Sum-rule bounds on the polarizability of arsine

Arsine, AsH₃, has three equal bonds from As, spaced evenly about the z axis at the polar angle ∠HAsz, one of them in the yz plane. It has As–H = 1.53 Å and ∠HAsz = 56°. Ĥ is the Coulomb Hamiltonian of 8 electrons (28 more are frozen) in 8 orbitals: 7a₁² 5e⁴ 8a₁² of Hartree–Fock (RHF) in aug-cc-pVDZ, and the 4 virtual combinations spanning their coupled response to an electric field along z. Its rounded integrals define a finite-basis problem, not the continuum one. Energies are in Eh, with totals counted from E(RHF) = −2235.900 Eh. The Fock levels are 7a₁ −0.830 (68% on As), 5e −0.492 (57% on H), 8a₁ −0.382 (84% on As), v₁ 0.162, v₂ 0.174 and v₃ 0.391. Percentages are uncertified weights of orbitals on sets of like atoms and, below, of vectors in excitations i → a of the RHF determinant (only the largest are listed).

ψ is the lowest of 924 ¹A′ states (in Cs). An excited state n, at ω above it, has strength s = |⟨n|Z|ψ⟩|², where Z sums the electrons' coordinates. Bound α_zz = 2Σs/ω in atomic units, from the sums m_k = Σsωᵏ, which are expectation values in ψ, and a sharp floor under ω. Bounds are rounded outwards. Widths are taken from the printed bounds; other table entries, intermediate steps and diagnostics use unrounded values.

Z takes ψ into 923 excited ¹A′ states, as 50% 8a₁ → v₁ and 45% 5e → v₂. The lowest (91% 8a₁ → v₁) has ω ≥ Δ = 0.320. Both ψ and Δ come from an untimed diagonalization, and are then verified. The sums are m₀ = 7.48961, m₁ = 3.23525, m₂ = 1.47137 and m₃ = 0.710737. Putting every ω at Δ gives Unsöld's α_zz ≤ 2m₀/Δ = 14.979/0.320 ≈ 46.9. The mean is a₁ = m₁/m₀ = 0.43196, so by convexity α_zz ≥ 14.979/0.43196 ≈ 34.6. With the variance b₁² = m₂/m₀ − a₁² ≈ 0.00986, the worst case is a 2×2 matrix with elements a₁, b₁ and a* that has one level at Δ. That needs a* = 0.320 + 0.00986/(0.43196 − 0.320) ≈ 0.4081, so α_zz ≤ 14.979/(0.43196 − 0.00986/0.4081) ≈ 36.8. From m₃ the true element is a₂ ≈ 0.5856, and 14.979/(0.43196 − 0.00986/0.5856) ≈ 36.08 is a lower bound again. In general the sums through m_2k fix k Lanczos steps, and α_zz = 2m₀/(a₁ − b₁²/(a₂ − b₂²/…)). As the derivatives of 1/ω alternate in sign, this is too low when cut off after a_k (Gauss), and too high when closed by the a* that puts a pole at Δ (Radau):
k | a_k | b_k | a* | α_zz ≥ | ≤ | width/middle
1 | 0.4320 | 0.09931 | 0.4081 | 34.6 | 36.8 | 6.2%
2 | 0.5856 | 0.3391 | 0.9678 | 36.08 | 36.47 | 1.1%
3 | 1.396 | 0.5411 | 1.003 | 36.324 | 36.404 | 0.22%
4 | 1.484 | 0.6858 | 1.298 | 36.372 | 36.393 | 0.058%
5 | 1.759 | 0.7144 | 1.427 | 36.3858 | 36.3905 | 0.013%

The 5 steps take 5 ms. At k = 2, Gauss puts the rounded strengths 6.036 at 0.383 and 1.454 at 0.634, and Radau 2.859 at 0.320, 4.595 at 0.496 and 0.035 at 1.169. The uncertified spectrum's main lines are 2.51 at 0.320 (91% 8a₁ → v₁), 3.66 at 0.453 (75% 5e → v₂) and 1.04 at 0.556 (67% 8a₁ → v₃). Radau's pole at Δ gives 49% of its bound, and the real level 43% of α_zz. The upper side has 19% of the unrounded slack. The oscillator strengths sum to 2m₁ = 6.47, against 8 active electrons.

For comparison, coupled Hartree–Fock with all electrons and all of aug-cc-pVDZ gives α_zz = 35.0 (uncertified). At a frequency ν < 0.320, 2/ω becomes 1/(ω − ν) + 1/(ω + ν). At k = 5, the ν² coefficient of α_zz lies in [244.73, 245.41], and α_zz(ν) in:
ν | k = 1 | k = 2 | k = 5
0.096 | [36.4, 39.4] | [38.30, 38.95] | [38.815, 38.830]
0.19 | [42.9, 50.5] | [46.8, 49.4] | [48.79, 48.92]
0.29 | [63.1, 138.8] | [79.5, 128.3] | [110, 122]

Changing ∠HAsz from 56°, with new orbitals:
∠HAsz | Δ | m₀ | a₁ | b₁ | α_zz at k = 1 | at k = 5
65° | 0.296 | 7.329 | 0.4301 | 0.126 | [34.0, 37.5] | [37.1875, 37.1918]
75° | 0.267 | 7.424 | 0.4148 | 0.153 | [35.7, 41.3] | [41.0855, 41.0893]
85° | 0.249 | 7.773 | 0.3941 | 0.172 | [39.4, 47.3] | [46.9050, 46.9087]

So α_zz rises at each step from 56° to 85°.